A local energy with a node for a Morse-like well

(a) A particle on the line has H = −d²/dx² + V with V = 4e^(−4x) − 10e^(−x) (ħ²/2m = 1). E₀ < E₁ < … are its levels. Bound the excited level E₁.
(b) As in (a), with V = 9e^(−4x) − 10e^(−x).

Bounds are rounded outwards (lower ones down, upper ones up). Gaps and percentages come from the rounded numbers as printed.

(a) Put y = e^(−x) > 0, so that y′ = −y and V = 4y⁴ − 10y.

Let ξ = P exp(−∫W dx) have one node. States that vanish at ξ's node form a subspace of codimension one, on which Barta's argument works on each side, so E₁ ≥ inf U with U = Hξ/ξ = V + W′ − W² + (2WP′ − P″)/P. W is chosen to cancel the pole, and primes mean d/dx.

Take P = y − 1/2 and W = −2y². Then
  2WP′ − P″ = 4y³ − y = (4y² + 2y)(y − 1/2)
  V + W′ − W² = 4y² − 10y
  U = 8y² − 8y
  U + 2 = 8y² − 8y + 2 = 8(y − 1/2)² ≥ 0
so E₁ ≥ −2.

Take P = y − 1/2 and W = 1 − 3y. Then
  2WP′ − P″ = 6y² − 3y = 6y(y − 1/2)
  V + W′ − W² = 4y⁴ − 9y² − y − 1
  U = 4y⁴ − 9y² + 5y − 1
  U + 6/5 = 4y⁴ − 9y² + 5y + 1/5 = y(y − 7/8)²(4y + 7) + (3/16)(y − 1)² + y/64 + 1/80 ≥ 0
so E₁ ≥ −6/5 = −1.2.

Upper bound. The eigenvalues of H on any two-dimensional subspace, its Ritz values, lie above E₀ and E₁ in turn. Take φ = y e^(−4y) and the orthogonal χ = (y − 1/4)φ. Matrix elements are taken as (g, Hh) = ∫(g′h′ + Vgh). Averaging over the normalized φ², ⟨yⁿ⁺¹⟩/⟨yⁿ⟩ = (n + 2)/8, so ⟨y⟩ = 1/4, ⟨y²⟩ = 3/32, ⟨y³⟩ = 3/64, ⟨y⁴⟩ = 15/512, ⟨y⁵⟩ = 45/2048 and ⟨y⁶⟩ = 315/16384. Then
  (φ, Hφ) = ⟨4y⁴ + 16y² − 18y + 1⟩ = 15/128 + 3/2 − 9/2 + 1 = −241/128
  (φ, Hχ) = ⟨4y⁵ − y⁴ + 16y³ − 26y² + 13y/2 − 1/4⟩ = 45/512 − 15/512 + 3/4 − 39/16 + 13/8 − 1/4 = −65/256
  (χ, Hχ) = ⟨4y⁶ − 2y⁵ + 65y⁴/4 − 34y³ + 16y² − 17y/8 + 1/16⟩ = 315/4096 − 45/1024 + 975/2048 − 51/32 + 3/2 − 17/32 + 1/16 = −219/4096
  ‖χ‖² = ⟨y² − y/2 + 1/16⟩ = 3/32 − 1/8 + 1/16 = 1/32
The Ritz values solve (E + 241/128)(E + 219/128) = 4225/2048, so E₀ ≤ −115/64 − √((11/128)² + 4225/2048) < −3.235 and E₁ ≤ −115/64 + √((11/128)² + 4225/2048) < −0.357.

So −1.200 ≤ E₁ ≤ −0.357, a gap of 28% of the spacing E₁ − E₀ (2.97). Numerically (uncertified) E₁ ≈ −0.4261. On the same scale the lower bounds −2.000 and −1.200 miss it by 53% and 26%, and the upper by 2.3%.

(b) Put y = e^(−x) > 0, so that y′ = −y and V = 9y⁴ − 10y.

Take P = y − 5/12 and W = −72y²/25. Then
  2WP′ − P″ = 144y³/25 − y = (144y²/25 + 12y/5)(y − 5/12)
  V + W′ − W² = 441y⁴/625 + 144y²/25 − 10y
  U = 441y⁴/625 + 288y²/25 − 38y/5
  U + 19/15 = 441y⁴/625 + 288y²/25 − 38y/5 + 19/15 = (57/5)(y − 1/3)² + 441y⁴/625 + 3y²/25 ≥ 0
so E₁ ≥ −19/15 > −1.267.

Take P = y − 3/8 and W = 23/32 − 13y/4. Then
  2WP′ − P″ = 13y²/2 − 39y/16 = (13y/2)(y − 3/8)
  V + W′ − W² = 9y⁴ − 169y²/16 − 133y/64 − 529/1024
  U = 9y⁴ − 169y²/16 + 283y/64 − 529/1024
  U + 529/1024 = 9y⁴ − 169y²/16 + 283y/64 = 9y²(y − 2/3)² + 12y(y − 233/384)² + 47y/12288 ≥ 0
so E₁ ≥ −529/1024 > −0.517.

Upper bound. Take φ = √y·e^(−4y) and the orthogonal χ = (y − 1/8)φ. Averaging over the normalized φ², ⟨yⁿ⁺¹⟩/⟨yⁿ⟩ = (n + 1)/8, so ⟨y⟩ = 1/8, ⟨y²⟩ = 1/32, ⟨y³⟩ = 3/256, ⟨y⁴⟩ = 3/512, ⟨y⁵⟩ = 15/4096 and ⟨y⁶⟩ = 45/16384. Then
  (φ, Hφ) = ⟨9y⁴ + 16y² − 14y + 1/4⟩ = 27/512 + 1/2 − 7/4 + 1/4 = −485/512
  (φ, Hχ) = ⟨9y⁵ − 9y⁴/8 + 16y³ − 20y² + 5y/2 − 1/32⟩ = 135/4096 − 27/4096 + 3/16 − 5/8 + 5/16 − 1/32 = −133/1024
  (χ, Hχ) = ⟨9y⁶ − 9y⁵/4 + 1033y⁴/64 − 26y³ + 7y² − 13y/32 + 1/256⟩ = 405/16384 − 135/16384 + 3099/32768 − 39/128 + 7/32 − 13/256 + 1/256 = −713/32768
  ‖χ‖² = ⟨y² − y/4 + 1/64⟩ = 1/32 − 1/32 + 1/64 = 1/64
The Ritz values solve (E + 485/512)(E + 713/512) = 17689/16384, so E₀ ≤ −599/512 − √((57/256)² + 17689/16384) < −2.232 and E₁ ≤ −599/512 + √((57/256)² + 17689/16384) < −0.107.

So −0.517 ≤ E₁ ≤ −0.107, a gap of 19% of the spacing E₁ − E₀ (2.19). Numerically (uncertified) E₁ ≈ −0.1321. On the same scale the lower bounds −1.267 and −0.517 miss it by 52% and 18%, and the upper by 1.1%.